Lower bounds from spin-reflection positivity for a C₁₄H₁₄ hydrocarbon with one hexagon in the Hubbard model

The molecule is C₁₄H₁₄, with the SMILES C=CC(=C)C=CC1=CC=CC(=C)C1=C. Its 14 carbons, numbered in that order, have one π orbital each, and the 14 bonds are 1–2–3–4, 5–6–…–12, 13–14, 3–5, 7–13 and 11–13. The Hamiltonian is H = −t Σ hᵢⱼ + U Σ nᵢ↑nᵢ↓, where hᵢⱼ = Σσ (c†ᵢσ cⱼσ + h.c.) hops along a bond. Here t = 1 and U = 1.5, so energies are in units of t.

E(M) is the lowest energy of this finite lattice model with 14 π electrons and Sᶻ = M, that is, with total spin at least M. We certify these energies and the spin gap.

Bounds are rounded outwards (lower ones down, upper ones up), unless marked ≈. Differences and percentages come from the printed numbers, and errors marked < are rounded up.

Atoms 1, 3, 6, 8, 10, 12 and 13 form one sublattice, against seven in the other, and we start from half the difference, M = 0. Exchange particles and holes for the down spins, with a sign on one sublattice. A state becomes a 3432×3432 matrix W, indexed by the occupations a of seven up electrons and b of seven down holes. H acts as L(W) = TW + WT + D∘W, where T is the spinless hopping, ∘ multiplies entries, and D(a, b) = 10.5 − 1.5a·b. The cross term is minus a Gram matrix.

Replacing a Hermitian W by |W| can't raise that term and changes no other, so some lowest state has W₀ ⪰ 0 (Lieb). If W ≻ 0 and L(W) ⪰ eW, then E(0) tr(W₀W) = tr(W₀L(W)) ≥ e tr(W₀W). This matrix form of Barta's bound needs only 3432×3432 factorizations for 11,778,624 amplitudes. The Hückel levels are ±2.299, ±1.937, ±1.458, ±1.282, ±0.905, ±0.565 and ±0.235. W = 1 has L(W) = 2T, so the lowest seven give e ≈ 2×(−8.681) = −17.362. The best determinant found gives −12.14915 and a converged Lanczos vector −12.80129. Errors below are measured from the latter, as shares of the correlation energy between the two, 0.65214.

The matrix exp(−βT) is a projected spin-density-wave state, and multiplying its entries by exp(−gD), a Gutzwiller factor, keeps it positive. With tr W² = 1 and δ = 10⁻⁷ added to the diagonal, the largest e and the Rayleigh quotient bracket E(0) (a dash is below −100):

β | g = 0 | g = 0.1 | g = 0.2
0.5 | [−13.9, −9.8] | [−14.2, −9.2] | [−14.5, −8.4]
1 | [−65, −11.92] | [−13.29, −11.86] | [−13.45, −11.5]
3 | [–, −12.22] | [−33, −12.61] | [−25, −12.730]

The best lower bound here, at β = 1 and g = 0.1, errs by 75%, and the best upper bound, at β = 3 and g = 0.2, by 11%. The latter state's own lower bound is worse than that of W = 1. Lanczos vectors grown from W = 1 needn't be positive, so δ is tuned for their lower bounds.

steps | least eigenvalue of W | δ | E(0) ≥ | error | E(0) ≤ | error
8 | −0.01 | 0.03 | −13.25 | 69% | −12.172 | 96%
16 | −0.005 | 0.1 | −15.28 | 380% | −12.791 | 1.6%
32 | −10⁻⁵ | 3×10⁻⁴ | −13.18 | 58% | −12.80129 | <0.002%

After 92 Lanczos steps, W's eigenvalues begin 0.897, 0.259, 0.191, 0.144 and 0.119, and 482 of the 3432 are below 10⁻⁷. With δ = 10⁻⁹ it proves −12.80130 ≤ E(0) ≤ −12.80129, in 260 s. Other sectors go the same way.

M | size of W | free electrons | E(M) ≥ | E(M) ≤ | E(M) − E(M − 1)
0 | 3432 | −17.362 | −12.8013 | −12.8012 | –
1 | 3003 | −16.892 | −12.4742 | −12.4741 | [0.3270, 0.3272]
2 | 2002 | −15.762 | −11.6863 | −11.6862 | [0.7878, 0.7880]
3 | 1001 | −13.952 | −10.3994 | −10.3993 | [1.2868, 1.2870]
4 | 364 | −11.388 | −8.4877 | −8.4876 | [1.9116, 1.9118]
5 | 91 | −8.472 | −6.2749 | −6.2747 | [2.2127, 2.2130]
6 | 14 | −4.598 | −3.4041 | −3.4040 | [2.8706, 2.8709]
7 | 1 | 0.000 | 0.0000 | 0.0000 | [3.4040, 3.4041]

So the ground state is a singlet, and the lowest state of higher spin is 0.3270 to 0.3272 above it, against 0.470 for free electrons.